The three lowest ³D levels of Li⁺, with the nucleus screened at κ = 0.02

Two electrons move in continuous space around a fixed nucleus of charge 3. In atomic units,
H = p₁²/2 + p₂²/2 − 3exp(−0.02r₁)/r₁ − 3exp(−0.02r₂)/r₂ + 1/r₁₂.
The ³D sector has L = 2, even parity and antisymmetry in the positions of 1 and 2. Its continuum starts at E∞, the screened 1s energy of Li²⁺. Enclose its lowest levels E₁ ≤ E₂ ≤ E₃, relative to the binding energies Bₖ = E∞ − Eₖ, taking the bound on E₄ from a homotopy.

Bounds and the final ranges are rounded outwards (lower ends down, upper ends up), but Ritz values along the path to the nearest. Gaps, shortfalls and margins come from the printed numbers, unless stated otherwise.

The start. Dropping 1/r₁₂ leaves H(0), two electrons in −3exp(−0.02r)/r. Counting nodes in interval arithmetic gives −4.440298679 ≤ E∞ ≤ −4.440298678. Every other orbital lies above −1.1, and twice that exceeds E∞, so below E∞ one electron stays in 1s. Screening raises a level by between 0 and 0.06:
orbital | Coulomb | screened ≥ | Coulomb + 0.06
3d | −0.50000 | −0.44205 | −0.44000
4d | −0.28125 | −0.22526 | −0.22125
5d | −0.18000 | −0.12639 | −0.12000
6d | −0.12500 | −0.07414 | −0.06500
7d | −0.09184 | −0.04403 | −0.03184
8d | −0.07031 | −0.02579 | −0.01031
9d | −0.05556 | −0.01449 | 0.00444
10d | −0.04500 | −0.00752 | 0.01500
11d | −0.03719 | −0.00336 | 0.02281
Adding E∞, the lowest ³D levels of H(0) are at least −4.88235 (1s3d), −4.66556 (1s4d), −4.56669 (1s5d), −4.51444 (1s6d), −4.48433 (1s7d), −4.46609 (1s8d), −4.45479 (1s9d), −4.44782 (1s10d) and −4.44366 (1s11d).

The homotopy. H(t) = H(0) + t/r₁₂ increases with t, so a lower bound on a level holds for all later t. Each step picks a t at which level j is still under the known bound ρ on level j + 1, and bounds level j by Temple's inequality, Eⱼ ≥ ⟨H⟩ − σ²/(ρ − ⟨H⟩), for a function of 165 terms with variance σ². It starts from H(0)'s level 9, and rounds each bound down:
t | known | ⟨H(t)⟩ | σ² | new
0.18 | E₉ ≥ −4.44366 | −4.443846 | 1.92e-8 | E₈ ≥ −4.44395
0.37 | E₈ ≥ −4.44395 | −4.444297 | 8.38e-8 | E₇ ≥ −4.44454
0.575 | E₇ ≥ −4.44454 | −4.445001 | 2.07e-7 | E₆ ≥ −4.44546
0.795 | E₆ ≥ −4.44546 | −4.446078 | 3.92e-7 | E₅ ≥ −4.44672
1 | E₅ ≥ −4.44672 | −4.449187 | 6.47e-7 | E₄ ≥ −4.44945
So the index falls from 9 to 4, and that level's Ritz value at t = 1 is −4.44919.

The lowest Ritz values along the path, in the homotopy's space of 165 terms, with – for those above E∞:
t | E₁ | E₂ | E₃ | E₄ | E₅
0 | −4.88235 | −4.66555 | −4.56668 | −4.51444 | −4.48432
0.25 | −4.80286 | −4.62107 | −4.53853 | −4.49526 | −4.47067
0.5 | −4.73026 | −4.58052 | −4.51295 | −4.47795 | −4.45847
0.75 | −4.66458 | −4.54392 | −4.48999 | −4.46256 | −4.44782
1 | −4.60586 | −4.51133 | −4.46971 | −4.44919 | –

Temple and Lehmann. Take the bound on E₄ as ρ = −4.44945. No level lies between E₃ and ρ, so (H − E₃)(H + 4.44945) ≥ 0. Any ψ with ⟨H⟩ < −4.44945 and variance σ² then gives E₃ ≥ ⟨H⟩ − σ²/(−4.44945 − ⟨H⟩). Temple's bound uses the third Rayleigh–Ritz function, and Lehmann's the function that maximizes the right-hand side, among
ψ = [w₂²P(Ω) + w₁w₂P(Ω − 2) + w₁²P(Ω − 4)] exp(−3r₁ − 0.31r₂) + [w₂²P(Ω − 2) + w₁w₂P(Ω − 3)] exp(−3r₁ − 3r₂) − (1 ↔ 2),
where wⱼ = xⱼ + iyⱼ, and each P(n) is any polynomial of degree n in r₁, r₂, r₁₂ (absent for n < 0). The table gives the Ritz upper bound, that function's variance, the two lower bounds, and the gap from Lehmann to Ritz.
Ω | terms | Ritz | σ² | Temple | Lehmann | gap/B₃ | seconds
1 | 4 | −0.025 | 6.78 | – | – | – | 0.02
2 | 12 | −4.4649 | 2.77e-4 | −4.483 | −4.4732 | 0.28 | 0.06
3 | 28 | −4.4684 | 4.18e-4 | −4.491 | −4.4713 | 0.099 | 0.1
4 | 57 | −4.46949 | 2.20e-4 | −4.481 | −4.47019 | 0.024 | 0.3
5 | 103 | −4.46968 | 4.92e-5 | −4.4722 | −4.47006 | 0.013 | 0.8
6 | 171 | −4.469703 | 7.85e-6 | −4.47010 | −4.46983 | 0.0043 | 2
Up to Ω = 1 the Ritz value exceeds −4.44945, so no lower bound is given. Interval arithmetic certifies −4.46983 ≤ E₃ ≤ −4.469703, and the upper bound gives the scale B₃ ≈ 0.02940.

A certificate of 10 terms:
ψ = (1 − 0.545r₂ − 0.00262r₁₂ + 0.0773r₂² + 0.000504r₂r₁₂ − 0.003r₂³ − 0.0000213r₂²r₁₂ − 0.000000184r₁r₂r₁₂) w₂² exp(−3r₁ − 0.31r₂) + (−2.24r₂ + 0.531r₁₂) w₂² exp(−3r₁ − 3r₂) − (1 ↔ 2)
has ⟨H⟩ ≈ −4.45825 and σ² ≈ 1.14e-4. Subtracting 1.14e-4/0.0088 gives E₃ ≥ −4.4713, which is 0.054 B₃ short of the upper bound. Refitting without each term in turn, with unrounded coefficients, multiplies the shortfall by 1.1, 1.2, 1.0, 1.4, 1.0, 1.9, 1.0, 1.0, 1.0, 1.0.

What mattered for E₃. With the space at Ω = 5 restricted in one way at a time, the unrounded bounds lie this far from the unrounded Ritz value at Ω = 6, in units of B₃:
restriction | terms | Ritz above | Lehmann below
full space | 103 | 6.5e-4 | 0.012
without exp(−3r₁ − 3r₂) | 80 | 0.0018 | 0.018
no r₁₂ in P | 46 | 0.0013 | 0.019
even powers of r₁₂ in P | 65 | 8.1e-4 | 0.017
P linear in r₁₂ | 75 | 6.6e-4 | 0.013
P quadratic in r₁₂ | 91 | 6.5e-4 | 0.012
only the factor w₂² | 76 | 6.7e-4 | 0.012

Level 2. The lower bound on E₃, rounded down, now serves as ρ = −4.4699, with
ψ = [w₂²P(Ω) + w₁w₂P(Ω − 2) + w₁²P(Ω − 4)] exp(−3r₁ − 0.65r₂) + [w₂²P(Ω − 2) + w₁w₂P(Ω − 3)] exp(−3r₁ − 3r₂) − (1 ↔ 2).
Ω | terms | Ritz | σ² | Temple | Lehmann | gap/B₂ | seconds
1 | 4 | −4.4859 | 0.00657 | −4.90 | −4.61 | 1.7 | 0.02
2 | 12 | −4.5083 | 0.001409 | −4.545 | −4.525 | 0.24 | 0.06
3 | 28 | −4.5110 | 3.33e-4 | −4.5192 | −4.5131 | 0.030 | 0.1
4 | 57 | −4.51130 | 4.11e-5 | −4.51230 | −4.51157 | 0.0038 | 0.3
5 | 103 | −4.511326 | 4.23e-6 | −4.51143 | −4.511351 | 3.5e-4 | 0.7
6 | 171 | −4.5113280 | 2.62e-7 | −4.5113344 | −4.5113298 | 2.5e-5 | 3
So −4.5113298 ≤ E₂ ≤ −4.5113280, and the upper bound gives the scale B₂ ≈ 0.07103.

A certificate of 9 terms:
ψ = (1 + 0.014r₁₂ − 0.03r₁r₂ + 0.03r₁r₁₂ − 0.001r₁₂² − 0.0047r₂³ + 0.0022r₁r₂² − 0.0022r₁r₁₂²) w₂² exp(−3r₁ − 0.65r₂) + (0.67r₁₂) w₂² exp(−3r₁ − 3r₂) − (1 ↔ 2)
has ⟨H⟩ ≈ −4.51055 and σ² ≈ 1.86e-4. Subtracting 1.86e-4/0.04065 gives E₂ ≥ −4.5152, which is 0.055 B₂ short of the upper bound. Refitted without each term in turn, the shortfall grows by factors of 16, 1.2, 1.4, 1.4, 1.2, 26, 1.3, 1.3, 1.5.

Where the slack in E₂ is. By quadrature, each range of the larger distance holds these shares of the Ritz function's probability and variance:
max(r₁, r₂) | probability at Ω = 5 | σ² at Ω = 2 | σ² at Ω = 5
below 0.2 | < 0.1% | 0.2% | 2.2%
0.2 to 1 | < 0.1% | 43.5% | 54.6%
1 to 10 | 37.5% | 48.1% | 36.3%
10 to 30 | 62.5% | 8.2% | 6.8%
above 30 | < 0.1% | < 0.1% | 0.1%

Level 1. The lower bound on E₂, rounded down, now serves as ρ = −4.5114, with
ψ = [w₂²P(Ω) + w₁w₂P(Ω − 2) + w₁²P(Ω − 4)] exp(−3r₁ − 1.1r₂) + [w₂²P(Ω − 2) + w₁w₂P(Ω − 3)] exp(−3r₁ − 3r₂) − (1 ↔ 2).
Ω | terms | Ritz | σ² | Temple | Lehmann | gap/B₁ | seconds
0 | 1 | −4.512089 | 0.0484 | −75 | −75 | 430 | 0.01
1 | 4 | −4.588254 | 0.0105 | −4.73 | −4.662 | 0.45 | 0.02
2 | 12 | −4.603053 | 0.00341 | −4.641 | −4.6093 | 0.038 | 0.07
3 | 28 | −4.605520 | 6.80e-4 | −4.6128 | −4.60615 | 0.0038 | 0.1
4 | 57 | −4.605826 | 9.35e-5 | −4.60682 | −4.605885 | 3.6e-4 | 0.3
5 | 103 | −4.6058557 | 9.31e-6 | −4.605955 | −4.6058606 | 3.0e-5 | 1
6 | 171 | −4.60585796 | 7.74e-7 | −4.6058662 | −4.60585837 | 2.5e-6 | 2
At Ω = 2, by the unrounded values, Lehmann gives up about 0.0024 in ⟨H⟩ to cut σ² from 0.00341 to 7.71e-4. So −4.60585837 ≤ E₁ ≤ −4.60585796, and the upper bound gives the scale B₁ ≈ 0.1656.

A certificate of 8 terms:
ψ = (r₂ + 0.039r₁₂ − 0.18r₂² − 0.056r₁r₂ + 0.055r₁r₁₂ + 0.046r₂³) w₂² exp(−3r₁ − 1.1r₂) + (0.77 + 0.9r₂) w₂² exp(−3r₁ − 3r₂) − (1 ↔ 2)
has ⟨H⟩ ≈ −4.60488 and σ² ≈ 2.36e-4. Subtracting 2.36e-4/0.09348 gives E₁ ≥ −4.6075, which is 0.0099 B₁ short of the upper bound. Refitted without each term in turn, the shortfall grows by factors of 25, 2.5, 3.5, 2.4, 2.4, 8.3, 2.7, 1.5.

Uncertified moments of three trial functions for E₁, where a cusp is the mean logarithmic slope of ψ at contact:
function | Ritz, Ω = 2 | Lehmann, Ω = 2 | Ritz, Ω = 6
⟨r₁⟩ = ⟨r₂⟩ | 2.695 | 2.527 | 2.889
⟨r₁₂⟩ | 4.919 | 4.586 | 5.306
⟨1/r₁₂⟩ | 0.2326 | 0.2495 | 0.2209
cusp in r₁ (Kato's value: −3) | −2.999 | −3.000 | −3.000

What the starting level buys:
start at t = 0 | steps in t | E₄ ≥ | margin over E₃'s upper bound, in B₃
E₄ ≥ −4.51444 | none | −4.51444 | too low
E₅ ≥ −4.48433 | 0.395 | −4.48569 | too low
E₆ ≥ −4.46609 | 0.33, 0.66 | −4.46872 | 0.033
E₇ ≥ −4.45479 | 0.275, 0.555, 0.84 | −4.45837 | 0.39
E₈ ≥ −4.44782 | 0.23, 0.46, 0.7, 0.96 | −4.45206 | 0.60
E₉ ≥ −4.44366 | 0.18, 0.37, 0.575, 0.795, 1 | −4.44945 | 0.69

What follows. One unit of energy is about 27.211 eV, and the approximate values come from the lower ends. The last 2 columns show how far each lower bound falls short of the best upper one, divided by that level's scale.
k | Bₖ | ≈ Bₖ in eV | H(0) | Lehmann
1 | 0.16555928 to 0.16555970 | 4.51 | 1.7 | 2.5e-6
2 | 0.0710293 to 0.0710312 | 1.93 | 2.2 | 2.5e-5
3 | 0.029404 to 0.029532 | 0.800 | 3.3 | 0.0043
The fourth ³D level is bound by at most 0.0092.